Lower bounds from smaller clusters, for charges (−2, −2, +3, +3, −2) of masses (5, 3, 2, 2, 1)

Five point charges move in continuous three-dimensional space, with H = Σ pᵢ²/2mᵢ + Σᵢ<ⱼ qᵢqⱼ/rᵢⱼ and ħ = 1. Particles 1 to 5 have charges −2, −2, +3, +3, −2 and masses 5, 3, 2, 2, 1. E is the bottom of the spectrum, at zero total momentum, with identical particles symmetric in space. Labels such as 13 name groups of particles. Bound E by splitting H.

Bounds are rounded outwards (lower ones down, upper ones up), with each ν in the sums over pairs rounded down. Gaps, and percentages of them, come from the printed numbers.

If H is split into pieces, E is at least the sum of their ground energies. An attraction −g/r with kinetic energy νk²/2, where the momentum k is conjugate to the separation, has the ground energy −g²/(2ν). An isolated pair has ν = 1/mᵢ + 1/mⱼ:
attracting pairs | g | ν | energy alone
13, 14 | 6 | 0.7 | −180/7
23, 24 | 6 | 5/6 | −21.6
35, 45 | 6 | 1.5 | −12

Drop the repulsions (12, 15, 25, 34) and divide each particle's kinetic energy equally among its attractions. Rounded down, the pairs get ν₁₃ = ν₁₄ = 4/15; ν₂₃ = ν₂₄ = 1/3; ν₃₅ = ν₄₅ = 2/3, so E ≥ −½[2 × 36/(4/15) + 2 × 36/(1/3) + 2 × 36/(2/3)] = −297.00. Better, particle 1 gives 0.5 to 13 and 0.5 to 14; 2 gives 0.5 to 23 and 0.5 to 24; 3 gives 0.57 to 13 and 0.43 to 23; 4 gives 0.57 to 14 and 0.43 to 24; 5 gives 0.5 to 35 and 0.5 to 45. Then ν₁₃ = ν₁₄ = 0.385; ν₂₃ = ν₂₄ = 0.3816; ν₃₅ = ν₄₅ = 0.5, and E ≥ −½[2 × 36/0.385 + 2 × 36/0.3816 + 2 × 36/0.5] ≥ −259.85.

At zero total momentum p₁ can be eliminated, and any combination Σcₙpₙ with cⱼ − cᵢ = 1 (and c₁ = 0) is conjugate to the separation of i and j. A semidefinite program picks
k₁₃ = 0.457p₂ + p₃ + 0.291p₄ + 0.455p₅, ν₁₃ = 0.496
k₁₄ = 0.457p₂ + 0.291p₃ + p₄ + 0.455p₅, ν₁₄ = 0.496
k₂₃ = −0.547p₂ + 0.453p₃ − 0.138p₄ + 0.005p₅, ν₂₃ = 0.543
k₂₄ = −0.547p₂ − 0.138p₃ + 0.453p₄ + 0.005p₅, ν₂₄ = 0.543
k₃₅ = −0.003p₂ − 0.211p₃ + 0.063p₄ + 0.789p₅, ν₃₅ = 0.797
k₄₅ = −0.003p₂ + 0.063p₃ − 0.211p₄ + 0.789p₅, ν₄₅ = 0.797
To three decimals, Σνk² is 0.532p₂² + 0.698p₃² + 0.698p₄² + 1.198p₅² + 0.399p₂·p₃ + 0.399p₂·p₄ + 0.399p₂·p₅ + 0.399p₃·p₄ + 0.398p₃·p₅ + 0.398p₄·p₅, and twice the kinetic energy is 0.533p₂² + 0.7p₃² + 0.7p₄² + 1.2p₅² + 0.4p₂·p₃ + 0.4p₂·p₄ + 0.4p₂·p₅ + 0.4p₃·p₄ + 0.4p₃·p₅ + 0.4p₄·p₅. Unrounded, the latter minus the former is positive semidefinite. So E ≥ −½[2 × 36/0.496 + 2 × 36/0.543 + 2 × 36/0.797] ≥ −184.05.

A triple can also keep part of a repulsion. Each takes a positive part of the kinetic form, which fixes its three ν (rounded here, with their shares of the isolated values; the rest of each is spent in triples that lack that pair). Its energy is at least inf (hφ)/φ for its Hamiltonian h and any φ > 0 (Barta). Here log φ is a polynomial of 255 terms in compactified distances, and Bernstein expansions verify the infimum. With optimized shares:
134: potential −3.12/r₁₃ − 3.12/r₁₄ + 3.6/r₃₄, with ν₁₃ = 0.2969 (42%), ν₁₄ = 0.2969 (42%), ν₃₄ = 0.0413 (4.1%). Its pair 13 alone would have −16.39, and the triple is above −16.541.
234: potential −2.94/r₂₃ − 2.94/r₂₄ + 3.51/r₃₄, with ν₂₃ = 0.3492 (42%), ν₂₄ = 0.3492 (42%), ν₃₄ = 0.0105 (1.1%). Its pair 23 alone would have −12.38, and the triple is above −12.466.
123 (and likewise 124): potential −1.62/r₁₃ − 1.74/r₂₃ + 2/r₁₂, with ν₁₃ = 0.1853 (26%), ν₂₃ = 0.2123 (25%), ν₁₂ = 0.0067 (1.3%). Its pair 23 alone would have −7.130, and the triple is above −7.173.
135 (and likewise 145): potential −1.26/r₁₃ − 2.04/r₃₅ + 2/r₁₅, with ν₁₃ = 0.1419 (20%), ν₃₅ = 0.3618 (24%), ν₁₅ = 0.0658 (5.5%). Its pair 35 alone would have −5.751, and the triple is above −5.801.
235 (and likewise 245): potential −1.32/r₂₃ − 1.92/r₃₅ + 2/r₂₅, with ν₂₃ = 0.1615 (19%), ν₃₅ = 0.3417 (23%), ν₂₅ = 0.0447 (3.4%). Its pair 35 alone would have −5.394, and the triple is above −5.443.
345: potential −2.04/r₃₅ − 2.04/r₄₅ + 1.89/r₃₄, with ν₃₅ = 0.5443 (36%), ν₄₅ = 0.5443 (36%), ν₃₄ = 0.0001 (0.010%). Its pair 35 alone would have −3.823, and the triple is above −4.893.
So E ≥ −16.541 − 12.466 − 2 × 7.173 − 2 × 5.801 − 2 × 5.443 − 4.893 ≥ −70.74.

From above, 300 correlated Gaussians give E ≤ −53.44, in ball arithmetic. Relative to that energy:
pieces | E ≥ | gap | seconds
pairs, equal shares | −297.00 | 456% | –
pairs, tuned shares | −259.85 | 386% | –
pairs, mixed momenta | −184.05 | 244% | 0.03
triples | −70.74 | 32% | 130
Thus −70.74 ≤ E ≤ −53.44, from the row for triples. Triples close 87% of the gap that pairs leave.

The rest is uncertified. The triples' own trial energies add up to −70.16, so up to about 3.4% of their gap comes from bounding them, and the rest from the splitting. With the repulsions dropped, the best triples would give about −177. In the Gaussian state the repulsion is 15.6 (12), 10.5 (15), 10.1 (25) and 29.5 (34), or 50% of the pairs' gap of 130.61. Each triple's mean in that state exceeds its bound. The last column is the loss, relative to |E|, of the best splitting without that triple and its copies.
triple | mean | excess, over all copies | loss without it
134 | −14.515 | 2.026 | 20%
234 | −10.445 | 2.021 | 18%
123 (×2) | −5.398 | 3.550 | 28%
135 (×2) | −4.003 | 3.596 | 17%
235 (×2) | −3.522 | 3.842 | 15%
345 | −2.641 | 2.252 | 8.9%

The relaxations' optimal ⟨1/r⟩, beside the Gaussian state's:
pairs | coupling | pairs' optimum | triples' optimum | Gaussians
12 | +4 | dropped | 2.6 | 3.91
13, 14 | −6 | 12.1 | 6.3 | 6.10
15 | +4 | dropped | 1.5 | 2.63
23, 24 | −6 | 11.0 | 5.4 | 5.35
25 | +4 | dropped | 1.2 | 2.52
34 | +9 | dropped | 1.9 | 3.28
35, 45 | −6 | 7.53 | 3.2 | 2.95